Two strictly correlated electrons in a dot of 15 squares

In the continuous plane, the density ρ is constant on unit squares, listed with their lowest corners: A (1,0) 0.1, B (2,0) 0.25, C (3,0) 0.7, D (0,1) 0.05, E (1,1) 0.05, F (2,1) 0.15, G (3,1) 0.25, H (0,2) 0.05, J (1,2) 0.05, K (2,2) 0.05, L (3,2) 0.1, M (4,2) 0.05, P (0,3) 0.05, Q (1,3) 0.05, R (2,3) 0.05. Pairs at distance d repel with w = 1/d. V is the least mean repulsion of any plan, a joint distribution of the 2 positions with density ρ.

Bounds on V are rounded outwards (lower ones down, upper ones up). Gaps come from the printed numbers.

With ∫rρ = (5.6, 2.55) and ∫r²ρ ≈ 23.03, the mean d² of a pair is at most about 2(23.03 − 37.86/2) = 8.20, which would need a fixed centre of mass. As w is falling and convex in d², V ≥ 0.349.

A plan on cell centres becomes a continuous one, with the same distances, when all particles slide together across their cells. This one gives V ≤ 0.497:
probability | cells | d² | repulsion, rounded
0.05 | AC | 4 | 0.5000
0.05 | AG | 5 | 0.4472
0.2 | BG | 2 | 0.7071
0.05 | BM | 8 | 0.3536
0.05 | CD | 10 | 0.3162
0.05 | CE | 5 | 0.4472
0.15 | CF | 2 | 0.7071
0.05 | CH | 13 | 0.2774
0.05 | CJ | 8 | 0.3536
0.05 | CK | 5 | 0.4472
0.1 | CL | 4 | 0.5000
0.05 | CP | 18 | 0.2357
0.05 | CQ | 13 | 0.2774
0.05 | CR | 10 | 0.3162

For a lower bound, take any plan and round each coordinate up or down at random, independently and without bias, to a mesh of spacing h. That adds a variance of h²/6 on average, so if w″ ≤ κ the repulsion rises by at most κh²/6 for each pair and axis, or κh²/3 in all. Lowering 1/d to (3c² − d²)/(2c³) for d < c makes κ = 2/c³. Whatever the plan, each cell's weight goes equally to its corners, giving node occupations m. So for any potential u on the nodes, the rounded plan costs at least the mesh bound, Σmu + min(repulsion − Σu), minimized over all their configurations. For h = 1 and c = 2.3, with an optimal u rounded:
y = 0, x = 1, 2, 3, 4: m = 0.025, 0.0875, 0.2375, 0.175; u = 0.157, 0.247, 0.34, 0.299
y = 1, x = 0, 1, 2, 3, 4: m = 0.0125, 0.05, 0.1375, 0.3375, 0.2375; u = 0.091, 0.174, 0.329, 0.416, 0.34
y = 2, x = 0, 1, 2, 3, 4, 5: m = 0.025, 0.05, 0.075, 0.1375, 0.1, 0.0125; u = 0.081, 0.157, 0.236, 0.329, 0.288, 0.168
y = 3, x = 0, 1, 2, 3, 4, 5: m = 0.025, 0.05, 0.05, 0.05, 0.0375, 0.0125; u = 0.042, 0.118, 0.157, 0.174, 0.157, 0.118
y = 4, x = 0, 1, 2, 3: m = 0.0125, 0.025, 0.025, 0.0125; u = 0, 0.042, 0.081, 0.091
Rounded down, Σmu is 0.5736 and the minimum is −0.1815, with particles at (2, 0) and (4, 2).

Finer meshes, with upper bounds from sliding plans across cells of side h (the best of which stands for V in gap/V), give
h | nodes | c | mesh bound | κh²/3, rounded up | V ≥ | V ≤ | gap/V | time
1 | 25 | 2.3 | 0.392 | 0.055 | 0.337 | 0.497 | 37% | 0.01 s
1/2 | 79 | 2 | 0.420 | 0.021 | 0.399 | 0.450 | 12% | 0.02 s
1/3 | 163 | 1.9 | 0.4274 | 0.0108 | 0.4166 | 0.4411 | 5.6% | 0.05 s
1/4 | 277 | 1.8 | 0.4304 | 0.0072 | 0.4232 | 0.4376 | 3.3% | 0.1 s
1/6 | 595 | 1.8 | 0.4316 | 0.0032 | 0.4284 | 0.4353 | 1.6% | 0.4 s
1/8 | 1033 | 1.7 | 0.4327 | 0.0022 | 0.4305 | 0.4345 | 0.92% | 2 s

Averages over the finest plan (uncertified):
one electron in | its partner's position | distance
A, around (1.5, 0.5) | (3.6, 1.0) | 2.3
B, around (2.5, 0.5) | (3.8, 1.8) | 2.1
C, around (3.5, 0.5) | (2.0, 2.1) | 2.5
D, around (0.5, 1.5) | (3.4, 1.0) | 3.0
E, around (1.5, 1.5) | (3.7, 0.6) | 2.4
F, around (2.5, 1.5) | (3.7, 0.4) | 2.0
G, around (3.5, 1.5) | (2.1, 0.5) | 2.1
H, around (0.5, 2.5) | (3.4, 0.8) | 3.3
J, around (1.5, 2.5) | (3.5, 0.5) | 2.8
K, around (2.5, 2.5) | (3.4, 0.3) | 2.4
L, around (3.5, 2.5) | (3.0, 0.3) | 2.3
M, around (4.5, 2.5) | (2.7, 0.8) | 2.5
P, around (0.5, 3.5) | (3.1, 0.9) | 3.7
Q, around (1.5, 3.5) | (3.2, 0.7) | 3.3
R, around (2.5, 3.5) | (3.1, 0.6) | 3.0